Choosing among the T1 and T2′ conditions

Example 1: oxirane, in the valence orbitals of 6-31G

Oxirane (C₂H₄O, SMILES C1CO1, with its heavy atoms numbered from the left). Its nuclei are fixed at these points, in Å:
C1 −0.731 0 0.358
C2 0.731 0 0.358
O 0 0 −0.83
H4 −1.264 −0.916 0.585
H5 −1.264 0.916 0.585
H6 1.264 0.916 0.585
H7 1.264 −0.916 0.585
We keep 18 electrons in 16 localized RHF/6-31G valence orbitals, freeze 6 core electrons and leave out everything beyond the span of the intrinsic atomic orbitals (built on a minimal ANO-RCC basis). Filled in Hartree–Fock: 1 = σ(C1–C2), 2 = σ(C1–O), 3 = σ(C1–H4), 4 = σ(C1–H5), 5 = σ(C2–O), 6 = σ(C2–H6), 7 = σ(C2–H7), 8 = sp(O), 9 = p(O). Empty: 10 = σ*(C1–C2), 11 = σ*(C1–O), 12 = σ*(C1–H4), 13 = σ*(C1–H5), 14 = σ*(C2–O), 15 = σ*(C2–H6), 16 = σ*(C2–H7).

H is the Hamiltonian in these orbitals, defined by its integrals rounded to doubles, and E₀ is its lowest singlet energy, in this finite basis and not the continuum. Energies are in millihartree, measured from the Hartree–Fock energy, rounded to −152.77977 hartree. Hartree–Fock means the solution that our iterations reach, which need not be the lowest. Bounds are proved, rounding errors included, and other numbers are only computed. The bounds are rounded outwards, and the windows between them come from the printed numbers. A solve can stop short of its optimum, usually by under 0.1 millihartree, so two solves of the same program can differ slightly.

A lower bound L comes from a semidefinite program that writes H − L as a sum of squares, plus terms that vanish at this electron number and spin. The P, Q and G conditions supply the squares O†O in which O is a sum of terms a_p a_q (P), of terms a†_p a†_q (Q), or of terms a†_p a_q and a constant (G). The T2′ condition supplies (C + u)†(C + u) + (C + v)(C + v)†, whose three-body parts cancel. Here C is a sum of cubic terms a†_p a_q a_r, and u and v are sums of single annihilators. The T1 condition supplies C†C + CC† with C a sum of terms a_p a_q a_r. For a singlet, T1 and T2′ each split by the spin of C, into a doublet and a quartet part. The quartet part of T2′ has no u or v, so it is plain T2. The dual program minimizes the energy over one- and two-electron density matrices that give the vanishing terms a zero mean and no allowed square a negative one. No real state need have these relaxed density matrices. A square's mean is a quadratic form in its coefficients, so each condition says that this form's matrix has no negative eigenvalue. To write it, we normal-order the terms with respect to Hartree–Fock, and count distinct products of spin-orbital operators as orthonormal.

An upper bound comes from a trial state, for which we try two or more choices of orbitals and starting point, suggested by a rough solve with the whole T2′ doublet, and keep the most promising. Apart from the bound, we compute the state's second-order perturbation correction, from a random sample of its terms if there are too many to sum.

A selected-CI trial state of about 1 million determinants in localized orbitals gives E₀ ≤ −181.0, and second-order perturbation theory would lower its energy by 0.05. P, Q and G give E₀ ≥ −239.9, so the window between the bounds is 58.9 wide.

P, Q, G and the whole T2′ doublet give E₀ ≥ −182.6, a window of 1.6. All of T1 and the T2 quartet add less than 0.1 to that.

In full, the cubic conditions have 1360 rows (T1 doublet), 560 rows (T1 quartet), 4096 rows (T2′ doublet) and 1920 rows (T2 quartet), one for each independent cubic term. We now start again without them, and add only some at a time, chosen by where their three orbital indices lie. Each round tries several additions, and keeps the one that gains most per new row. We stop after nine rounds, or sooner if we have fewer than four additions to try, or if what is left to gain is under 3% of the rise from our first bound to the whole T2′ doublet's. The sets of orbitals are these.
set | what it holds | orbitals
occupied | the filled orbitals | 1–9
empty | the empty orbitals | 10–16
C1 | the orbitals that involve C1 | 1–4, 10–13
correlated | the orbitals whose occupation changes most in the trial state | 1, 2, 5, 10, 11, 14

Before trying a change, we find the lowest and the fifth-lowest eigenvalue of the enlarged matrix at the present relaxed density matrices, in thousandths. A negative eigenvalue is a violation, and any above −0.05 is shown as 0.

For each cubic condition we consider all its rows, those with a repeated index, and those with at least one, two or three indices in each set. A round's candidates are the ones that would add at least 20 rows and at least 25% to our cubic rows, with only one of each size for each condition. If there are more than nine, we make a quick estimate of the lowest eigenvalue with each, and try the six with the lowest ratio of that to √(new rows), and three others at random.

Round 1. We try 9 of the 54 candidates.
addition | new rows | lowest eigenvalue | fifth
(a) T1 doublet, a repeated index | 240 | −4.1 | −2.8
(b) T1 doublet, at least one index in the empty set | 1120 | −11.3 | −10.3
(c) T1 doublet, all three indices in the C1 set | 168 | −9.3 | −8.4
(d) T1 quartet, at least one index in the correlated set | 440 | −5.9 | −3.8
(e) T2′ doublet, at least two indices in the empty set | 1666 | −26.4 | −17.0
(f) T2′ doublet, all three indices in the C1 set | 512 | −20.9 | −15.1
(g) T2′ doublet, at least two indices in the C1 set | 2048 | −24.8 | −18.9
(h) T2′ doublet, at least one index in the correlated set | 3096 | −30.5 | −23.5
(i) T2 quartet, all three indices in the C1 set | 224 | −9.2 | −6.9
Gains (here and below, from the unrounded bounds), largest first: (e) 45.0, (h) 42.9, (g) 27.3, (b) 24.4, (f) 14.8, (d) 8.8, (c) 8.1, (i) 8.1, (a) 1.7.
We add (c), which gives E₀ ≥ −231.9, a window of 50.9.

Round 2, with 168 rows of T1 doublet. We try 9 of the 52 candidates.
addition | new rows | lowest eigenvalue | fifth
(a) T1 doublet, all three indices in the correlated set | 50 | −3.7 | −1.9
(b) T1 doublet, at least two indices in the correlated set | 346 | −6.9 | −5.4
(c) T1 doublet, at least one index in the correlated set | 882 | −11.0 | −9.2
(d) T1 doublet, a repeated index | 184 | −4.0 | −2.0
(e) T2′ doublet, at least one index in the occupied set | 3753 | −28.7 | −22.0
(f) T2′ doublet, at least two indices in the empty set | 1666 | −22.4 | −12.6
(g) T2′ doublet, at least one index in the empty set | 3367 | −28.5 | −23.7
(h) T2′ doublet, at least one index in the correlated set | 3096 | −25.6 | −19.2
(i) T2′ doublet, a repeated index | 736 | −13.1 | −7.3
Gains, largest first: (e) 48.4, (g) 48.3, (f) 37.3, (h) 35.7, (c) 16.4, (i) 10.3, (b) 5.1, (d) 2.5, (a) 0.92.
We add (f), which gives E₀ ≥ −194.6, a window of 13.6.

Round 3, with 168 rows of T1 doublet and 1666 rows of T2′ doublet. We try 9 of the 28 candidates.
addition | new rows | lowest eigenvalue | fifth
(a) T1 doublet, at least two indices in the empty set | 469 | −0.5 | −0.3
(b) T2′ doublet, in full | 2430 | −6.4 | −4.7
(c) T2′ doublet, at least one index in the empty set | 1701 | −5.0 | −3.5
(d) T2′ doublet, at least two indices in the C1 set | 1120 | −4.1 | −3.0
(e) T2′ doublet, at least one index in the C1 set | 2080 | −5.4 | −3.9
(f) T2′ doublet, at least two indices in the correlated set | 702 | −3.8 | −2.6
(g) T2′ doublet, at least one index in the correlated set | 1782 | −5.7 | −4.3
(h) T2 quartet, at least two indices in the C1 set | 960 | −0.9 | −0.6
(i) T2 quartet, at least one index in the correlated set | 1470 | −1.6 | −1.1
Gains, largest first: (b) 12.0, (c) 11.0, (g) 8.7, (e) 8.4, (d) 6.2, (f) 4.8, (i) 1.0, (h) 0.33, (a) 0.13.
We add (f), which gives E₀ ≥ −189.8, a window of 8.8.

Round 4, with 168 rows of T1 doublet and 2368 rows of T2′ doublet. We try 9 of the 19 candidates.
addition | new rows | lowest eigenvalue | fifth
(a) T1 doublet, at least two indices in the occupied set | 723 | −0.7 | −0.3
(b) T1 doublet, at least one index in the empty set | 972 | −0.9 | −0.6
(c) T2′ doublet, in full | 1728 | −3.6 | −2.5
(d) T2′ doublet, at least one index in the empty set | 1188 | −2.5 | −2.1
(e) T2′ doublet, at least two indices in the C1 set | 680 | −2.6 | −1.4
(f) T2′ doublet, at least one index in the C1 set | 1424 | −3.1 | −2.0
(g) T2′ doublet, at least one index in the correlated set | 1080 | −2.3 | −1.7
(h) T2 quartet, at least one index in the empty set | 1596 | −0.6 | −0.4
(i) T2 quartet, at least one index in the correlated set | 1470 | −0.4 | −0.1
Gains, largest first: (c) 7.2, (d) 6.7, (f) 4.6, (g) 3.9, (e) 3.3, (b) 0.56, (h) 0.27, (a) 0.21, (i) 0.11.
We add (d), which gives E₀ ≥ −183.2, a window of 2.2.

Example 2: methyloxirane with its C3–O bond stretched to 1.60 Å, in the valence orbitals of 6-31G

The definitions and methods carry over from above, with every symbol now referring to this example.

Methyloxirane (C₃H₆O, SMILES CC1CO1, with its heavy atoms numbered from the left), with its C3–O bond stretched from 1.40 to 1.60 Å. Its nuclei are fixed at these points, in Å:
C1 0.148 0.118 −1.493
C2 −0.456 −0.097 −0.124
C3 −0.003 0.717 1.021
O 0.279 −0.841 0.8
H5 0.017 −0.775 −2.098
H6 1.211 0.326 −1.406
H7 −0.345 0.953 −1.985
H8 −1.519 −0.349 −0.154
H9 −0.642 0.871 1.871
H10 0.913 1.276 0.949
We keep 24 electrons in 22 localized RHF/6-31G valence orbitals, freeze 8 core electrons and leave out everything beyond the span of the intrinsic atomic orbitals (built on a minimal ANO-RCC basis). Filled in Hartree–Fock: 1 = σ(C1–C2), 2 = σ(C1–H5), 3 = σ(C1–H6), 4 = σ(C1–H7), 5 = σ(C2–C3), 6 = σ(C2–O), 7 = σ(C2–H8), 8 = σ(C3–O), 9 = σ(C3–H9), 10 = σ(C3–H10), 11 = s(O), 12 = p(O). Empty: 13 = σ*(C1–C2), 14 = σ*(C1–H5), 15 = σ*(C1–H6), 16 = σ*(C1–H7), 17 = σ*(C2–C3), 18 = σ*(C2–O), 19 = σ*(C2–H8), 20 = σ*(C3–O), 21 = σ*(C3–H9), 22 = σ*(C3–H10).

Energies are in millihartree, measured from the Hartree–Fock energy, rounded to −191.80237 hartree.

A selected-CI trial state of about 1 million determinants in localized orbitals gives E₀ ≤ −255.9, and second-order perturbation theory would lower its energy by 0.73. P and G alone give E₀ ≥ −381.9, so the window between the bounds is 126.0 wide.

P, Q, G and the whole T2′ doublet give E₀ ≥ −259.1, a window of 3.2. All of T1 and the T2 quartet add less than 0.1 to that.

In full, the cubic conditions have 3542 rows (T1 doublet), 1540 rows (T1 quartet), 10648 rows (T2′ doublet) and 5082 rows (T2 quartet), one for each independent cubic term. The sets of orbitals are these.
set | what it holds | orbitals
occupied | the filled orbitals | 1–12
empty | the empty orbitals | 13–22
C2 | the orbitals that involve C2 | 1, 5–7, 13, 17–19
correlated | the orbitals whose occupation changes most in the trial state | 5, 6, 8, 17, 18, 20

We also try Q in every round until we add it.

Round 1. We try Q and 9 of the 55 candidates.
addition | new rows | lowest eigenvalue | fifth
(a) Q, in full | 484 | −90.5 | −19.2
(b) T1 doublet, all three indices in the C2 set | 168 | −24.9 | −8.9
(c) T1 doublet, at least one index in the C2 set | 2632 | −82.6 | −32.4
(d) T1 doublet, all three indices in the correlated set | 70 | −19.0 | −5.6
(e) T1 doublet, a repeated index | 462 | −72.7 | −70.0
(f) T2′ doublet, all three indices in the occupied set | 1728 | −50.4 | −43.0
(g) T2′ doublet, all three indices in the C2 set | 512 | −44.1 | −20.7
(h) T2′ doublet, all three indices in the correlated set | 216 | −36.4 | −16.5
(i) T2′ doublet, a repeated index | 1408 | −91.6 | −78.7
(j) T2 quartet, at least one index in the correlated set | 3162 | −33.6 | −20.7
Gains (here and below, from the unrounded bounds), largest first: (c) 47.6, (i) 46.3, (j) 43.0, (a) 35.4, (e) 17.4, (g) 15.1, (h) 8.9, (b) 6.5, (f) 5.1, (d) 2.2.
We add (a), which gives E₀ ≥ −346.4, a window of 90.5.

Round 2, with 484 rows of Q. We try 9 of the 55 candidates.
addition | new rows | lowest eigenvalue | fifth
(a) T1 doublet, all three indices in the C2 set | 168 | −8.7 | −6.9
(b) T1 doublet, a repeated index | 462 | −5.1 | −2.7
(c) T1 quartet, all three indices in the correlated set | 20 | −2.5 | 0
(d) T2′ doublet, all three indices in the C2 set | 512 | −20.2 | −13.2
(e) T2′ doublet, at least one index in the C2 set | 7904 | −37.0 | −32.3
(f) T2′ doublet, all three indices in the correlated set | 216 | −8.2 | −6.9
(g) T2 quartet, all three indices in the empty set | 450 | −2.7 | −2.2
(h) T2 quartet, all three indices in the C2 set | 224 | −8.6 | −5.7
(i) T2 quartet, all three indices in the correlated set | 90 | −5.1 | −2.7
Gains, largest first: (e) 57.2, (d) 11.0, (h) 5.0, (a) 4.8, (f) 2.5, (b) 2.1, (i) 1.3, (g) 0.35, (c) 0.31.
We add (a), which gives E₀ ≥ −341.6, a window of 85.7.

Round 3, with 484 rows of Q and 168 rows of T1 doublet. We try 9 of the 53 candidates.
addition | new rows | lowest eigenvalue | fifth
(a) T1 doublet, all three indices in the correlated set | 50 | −4.2 | −2.5
(b) T1 quartet, at least one index in the occupied set | 1420 | −6.3 | −4.8
(c) T2′ doublet, at least two indices in the empty set | 4600 | −32.8 | −23.1
(d) T2′ doublet, at least one index in the empty set | 8920 | −40.3 | −33.3
(e) T2′ doublet, all three indices in the correlated set | 216 | −7.0 | −6.1
(f) T2′ doublet, a repeated index | 1408 | −16.5 | −13.1
(g) T2 quartet, all three indices in the occupied set | 792 | −3.5 | −3.0
(h) T2 quartet, all three indices in the correlated set | 90 | −4.5 | −2.6
(i) T2 quartet, a repeated index | 462 | −2.3 | −1.5
Gains, largest first: (d) 81.0, (c) 62.3, (f) 18.4, (b) 12.2, (e) 2.1, (g) 1.4, (i) 1.2, (a) 1.1, (h) 1.1.
We add (a), which gives E₀ ≥ −340.6, a window of 84.7.

Round 4, with 484 rows of Q and 218 rows of T1 doublet. We try 9 of the 52 candidates.
addition | new rows | lowest eigenvalue | fifth
(a) T1 quartet, at least two indices in the occupied set | 880 | −4.2 | −3.6
(b) T2′ doublet, at least two indices in the occupied set | 6048 | −32.9 | −25.6
(c) T2′ doublet, at least one index in the occupied set | 9648 | −39.2 | −33.3
(d) T2′ doublet, at least two indices in the empty set | 4600 | −32.2 | −23.3
(e) T2′ doublet, at least one index in the empty set | 8920 | −40.2 | −33.3
(f) T2′ doublet, at least one index in the correlated set | 6552 | −32.7 | −25.8
(g) T2′ doublet, a repeated index | 1408 | −16.5 | −13.2
(h) T2 quartet, all three indices in the empty set | 450 | −3.2 | −2.3
(i) T2 quartet, a repeated index | 462 | −2.2 | −1.6
Gains, largest first: (c) 80.1, (e) 79.9, (b) 62.8, (d) 61.3, (f) 41.2, (g) 17.9, (a) 5.3, (i) 1.2, (h) 0.36.
We add (d), which gives E₀ ≥ −279.2, a window of 23.3.

Round 5, with 484 rows of Q, 218 rows of T1 doublet and 4600 rows of T2′ doublet. We try 9 of the 24 candidates.
addition | new rows | lowest eigenvalue | fifth
(a) T1 doublet, at least two indices in the occupied set | 1903 | −2.8 | −1.1
(b) T1 doublet, at least one index in the occupied set | 3020 | −3.7 | −1.8
(c) T2′ doublet, all three indices in the occupied set | 1728 | −4.2 | −2.9
(d) T2′ doublet, in full | 6048 | −8.4 | −6.9
(e) T2′ doublet, at least one index in the empty set | 4320 | −6.6 | −5.1
(f) T2′ doublet, at least two indices in the C2 set | 1696 | −4.9 | −3.7
(g) T2′ doublet, at least one index in the C2 set | 4384 | −7.5 | −5.8
(h) T2′ doublet, at least one index in the correlated set | 3618 | −7.1 | −5.7
(i) T2 quartet, at least one index in the C2 set | 3808 | −2.8 | −1.5
Gains, largest first: (d) 20.1, (e) 18.6, (g) 13.3, (h) 12.0, (f) 8.0, (c) 5.1, (b) 2.8, (i) 1.5, (a) 0.98.
We add (f), which gives E₀ ≥ −271.2, a window of 15.3.

Round 6, with 484 rows of Q, 218 rows of T1 doublet and 6296 rows of T2′ doublet. We try 9 of the 17 candidates.
addition | new rows | lowest eigenvalue | fifth
(a) T1 doublet, at least one index in the occupied set | 3020 | −3.0 | −1.0
(b) T1 doublet, at least one index in the C2 set | 2416 | −0.5 | 0
(c) T1 doublet, at least one index in the correlated set | 1984 | −3.0 | −0.6
(d) T1 doublet, in full | 3324 | −3.1 | −1.2
(e) T2′ doublet, in full | 4352 | −5.5 | −3.6
(f) T2′ doublet, at least one index in the empty set | 3072 | −4.1 | −2.6
(g) T2′ doublet, at least one index in the correlated set | 2266 | −5.1 | −2.6
(h) T2 quartet, at least two indices in the occupied set | 2892 | −1.7 | −0.4
(i) T2 quartet, in full | 5082 | −2.4 | −1.1
Gains, largest first: (e) 12.1, (f) 11.3, (g) 6.3, (d) 1.7, (i) 1.4, (a) 1.2, (c) 0.56, (h) 0.19, (b) 0.00.
We add (f), which gives E₀ ≥ −259.9, a window of 4.0.

Example 3: the anion C₄H₅O⁻ (SMILES [CH2-]C1=CCO1), in the valence orbitals of 6-31G

The definitions and methods carry over from above, with every symbol now referring to this example.

The anion C₄H₅O⁻ (SMILES [CH2-]C1=CCO1, with its heavy atoms numbered from the left). Its nuclei are fixed at these points, in Å:
C1 −0.025 −0.028 −1.884
C2 0.003 0.103 −0.538
C3 0.139 1.065 0.478
C4 −0.041 −0.058 1.46
O 0.021 −0.998 0.379
H6 −0.052 0.846 −2.516
H7 −0.006 −0.994 −2.363
H8 −0.329 2.041 0.547
H9 −1.009 −0.156 2.003
H10 0.764 −0.241 2.2
We keep 28 electrons in 25 localized RHF/6-31G valence orbitals, freeze 10 core electrons and leave out everything beyond the span of the intrinsic atomic orbitals (built on a minimal ANO-RCC basis). Filled in Hartree–Fock: 1 = σ(C1–C2), 2 = π(C1–C2), 3 = σ(C1–H6), 4 = σ(C1–H7), 5 = σ(C2–C3), 6 = π(C2–C3), 7 = σ(C2–O), 8 = σ(C3–C4), 9 = σ(C3–H8), 10 = σ(C4–O), 11 = σ(C4–H9), 12 = σ(C4–H10), 13 = sp(O), 14 = p(O). Empty: 15 = σ*(C1–C2), 16 = π*(C1–C2–C3), 17 = σ*(C1–H6), 18 = σ*(C1–H7), 19 = σ*(C2–C3), 20 = σ*(C2–O), 21 = σ*(C3–C4), 22 = σ*(C3–H8), 23 = σ*(C4–O), 24 = σ*(C4–H9), 25 = σ*(C4–H10).

Energies are in millihartree, measured from the Hartree–Fock energy, rounded to −228.99573 hartree.

A selected-CI trial state of about 1 million determinants in localized orbitals gives E₀ ≤ −286.5, and second-order perturbation theory would lower its energy by 2.1. P, Q and G give E₀ ≥ −405.2, so the window between the bounds is 118.7 wide.

P, Q, G and the whole T2′ doublet give E₀ ≥ −292.3, a window of 5.8. All of T1 and the T2 quartet add less than 0.1 to that.

In full, the cubic conditions have 5200 rows (T1 doublet), 2300 rows (T1 quartet), 15625 rows (T2′ doublet) and 7500 rows (T2 quartet), one for each independent cubic term. The sets of orbitals are these.
set | what it holds | orbitals
occupied | the filled orbitals | 1–14
empty | the empty orbitals | 15–25
π | the π bonds and antibonds | 2, 6, 16
correlated | the orbitals whose occupation changes most in the trial state | 2, 6, 7, 10, 16, 20, 23

Round 1. We try 9 of the 52 candidates.
addition | new rows | lowest eigenvalue | fifth
(a) T1 doublet, at least two indices in the occupied set | 3066 | −7.8 | −7.1
(b) T1 doublet, at least two indices in the π set | 206 | −6.2 | −3.3
(c) T1 doublet, at least two indices in the correlated set | 994 | −9.0 | −5.2
(d) T1 quartet, all three indices in the occupied set | 364 | 0 | 0
(e) T2′ doublet, at least two indices in the empty set | 6413 | −37.5 | −28.7
(f) T2′ doublet, at least one index in the empty set | 12881 | −48.3 | −39.6
(g) T2′ doublet, at least two indices in the π set | 621 | −11.0 | −7.4
(h) T2′ doublet, at least one index in the π set | 4977 | −37.4 | −20.1
(i) T2′ doublet, at least one index in the correlated set | 9793 | −43.4 | −31.9
Gains (here and below, from the unrounded bounds), largest first: (f) 110, (e) 81.9, (i) 59.9, (h) 28.7, (a) 10.8, (g) 2.6, (c) 1.9, (b) 0.49, (d) 0.00.
We add (e), which gives E₀ ≥ −323.3, a window of 36.8.

Round 2, with 6413 rows of T2′ doublet. We try 9 of the 23 candidates.
addition | new rows | lowest eigenvalue | fifth
(a) T1 doublet, at least one index in the empty set | 4290 | −2.7 | −2.2
(b) T1 doublet, at least one index in the π set | 1658 | −5.5 | −2.2
(c) T1 doublet, at least one index in the correlated set | 3262 | −5.6 | −2.4
(d) T1 quartet, in full | 2300 | −2.7 | −2.2
(e) T2′ doublet, in full | 9212 | −10.8 | −8.6
(f) T2′ doublet, at least one index in the empty set | 6468 | −8.5 | −6.6
(g) T2′ doublet, at least one index in the π set | 3164 | −8.8 | −5.2
(h) T2′ doublet, at least two indices in the correlated set | 1792 | −5.5 | −4.6
(i) T2′ doublet, at least one index in the correlated set | 5812 | −9.7 | −6.9
Gains, largest first: (e) 30.9, (f) 28.5, (i) 18.6, (g) 10.3, (h) 9.3, (a) 4.4, (d) 2.3, (c) 2.1, (b) 1.4.
We add (h), which gives E₀ ≥ −314.0, a window of 27.5.

Round 3, with 8205 rows of T2′ doublet. We try 9 of the 19 candidates.
addition | new rows | lowest eigenvalue | fifth
(a) T1 doublet, at least one index in the occupied set | 4760 | −4.1 | −1.4
(b) T1 doublet, at least one index in the correlated set | 3262 | −4.1 | −1.1
(c) T1 doublet, in full | 5200 | −4.2 | −1.6
(d) T1 quartet, in full | 2300 | −1.7 | −1.3
(e) T2′ doublet, in full | 7420 | −6.6 | −5.1
(f) T2′ doublet, at least one index in the empty set | 5220 | −4.9 | −3.8
(g) T2′ doublet, at least one index in the correlated set | 4020 | −3.9 | −3.2
(h) T2 quartet, at least one index in the occupied set | 6895 | −1.3 | −1.0
(i) T2 quartet, at least one index in the π set | 2418 | −0.8 | −0.3
Gains, largest first: (e) 21.7, (f) 20.0, (g) 9.3, (c) 2.7, (a) 1.8, (h) 1.4, (d) 1.3, (b) 0.62, (i) 0.09.
We add (f), which gives E₀ ≥ −294.0, a window of 7.5.